Ising network of six spins with a mode that reaches one spin

With Pauli matrices X, Y, Z, and no cut-off on the quanta, whose energy is the unit,
H = h + a†a + gV(a + a†), g = 1,
h = 0.25(X₁ + X₂ + X₃ + X₄ + X₅ + X₆) − 0.25(Z₁Z₂ + Z₁Z₅ + Z₂Z₃ + Z₂Z₅ + Z₂Z₆ + Z₃Z₄ + Z₃Z₆ + Z₄Z₅ + Z₄Z₆),
V = Z₄.
Enclose the lowest energy E.

Bounds are rounded outwards (lower ones down, upper ones up). Gaps come from the printed numbers.

h has the lowest level −2.518. With |A|² = A†A, dropping |a + gV|² leaves h − V² ≥ −3.518, where
V² = 1.
The bound ignores the commutators
C = [h, V] = −0.5iY₄,
D = [V, C] = −X₄,
C†C = 0.25.

Eigenstates have ⟨[H, Va]⟩ = ⟨(C − V)a − gV²⟩ = 0. Adding cg times this and its adjoint turns the square into |a + g(1 − c)V − gcC|², and leaves h − g²[(1 + c²)V² − c(1 − c)D + c²C†C]. Its lowest level, a lower bound on E for any c, is at least −3.509 at c = 0.03, −3.505 at 0.05, −3.503 at 0.1, −3.510 at 0.15 and −3.527 at 0.2 (near the best of eleven values tried, 20 ms in all). For c = 0.1 the operator is
h − 1.01V² + 0.09D − 0.01C†C = −1.0125 + 0.25(X₁ + X₂ + X₃ + X₅ + X₆) + 0.16X₄ − 0.25(Z₁Z₂ + Z₁Z₅ + Z₂Z₃ + Z₂Z₅ + Z₂Z₆ + Z₃Z₄ + Z₃Z₆ + Z₄Z₅ + Z₄Z₆).

The adiabatic bound works with the coordinate q = (a + a†)/2 instead. The zero-point energy of an oscillator of frequency κ gives a†a ≥ (1 − κ²)q² − (1 − κ)/2, and what is left can be minimized at each q. The lowest level of h + 2qV is concave in q, so it lies above its chords, and its slope is at most 2 in size. At q = 0, ±0.2, …, ±1.2 it is at least −2.518, −2.897, −3.29, −3.685, −4.082, −4.48, −4.879. With κ = 0.25 the worst piece is −2.485 − 1.995q + 0.9375q² − 0.375, at q ≈ 1.064, so E ≥ −3.922. A finer and wider grid gives −3.921 at κ = 0.25, and a coherent state at q = 1 gives E ≤ −3.479.

Ritz gives −3.111 with 1 quantum, −3.347 with 2, −3.471 with 4 and −3.4826448 with 8. From below, E ≥ x if every 64×64 pivot Fₙ = h + n − x − (n + 1)g²VFₙ₊₁⁻¹V is positive, where a completed square shows Fₙ ≥ n/2 for large n. With that and Ritz at 19 quanta, E is in [−3.4826524, −3.4826523] (70 ms). Relative to the shift from h's level (≈ 0.965) the gaps are 3.7% (square), 2.1% (commutator) and 45% (adiabatic).

uncertified means | h | D
lowest level at c = 0 | −2.52 | 0.36
at c = 0.1 | −2.51 | 0.25
Ritz state, with ⟨a†a⟩ ≈ 0.98 | −2.49 | 0.11

As g varies, with the lower bounds on the left:
g | square | commutator (c) | adiabatic (κ) | E | coherent state
0.25 | −2.581 | −2.579 (0.1) | −2.768 (0.75) | [−2.576, −2.575] | −2.568
0.5 | −2.768 | −2.763 (0.1) | −3.074 (0.55) | [−2.753, −2.752] | −2.744
0.75 | −3.081 | −3.071 (0.1) | −3.451 (0.35) | [−3.054, −3.053] | −3.047
1 | −3.518 | −3.503 (0.1) | −3.921 (0.25) | [−3.483, −3.482] | −3.479
1.5 | −4.768 | −4.744 (0.05) | −5.197 (0.1) | [−4.725, −4.724] | −4.724
2 | −6.518 | −6.485 (0.05) | −6.957 (0.05) | [−6.473, −6.472] | −6.471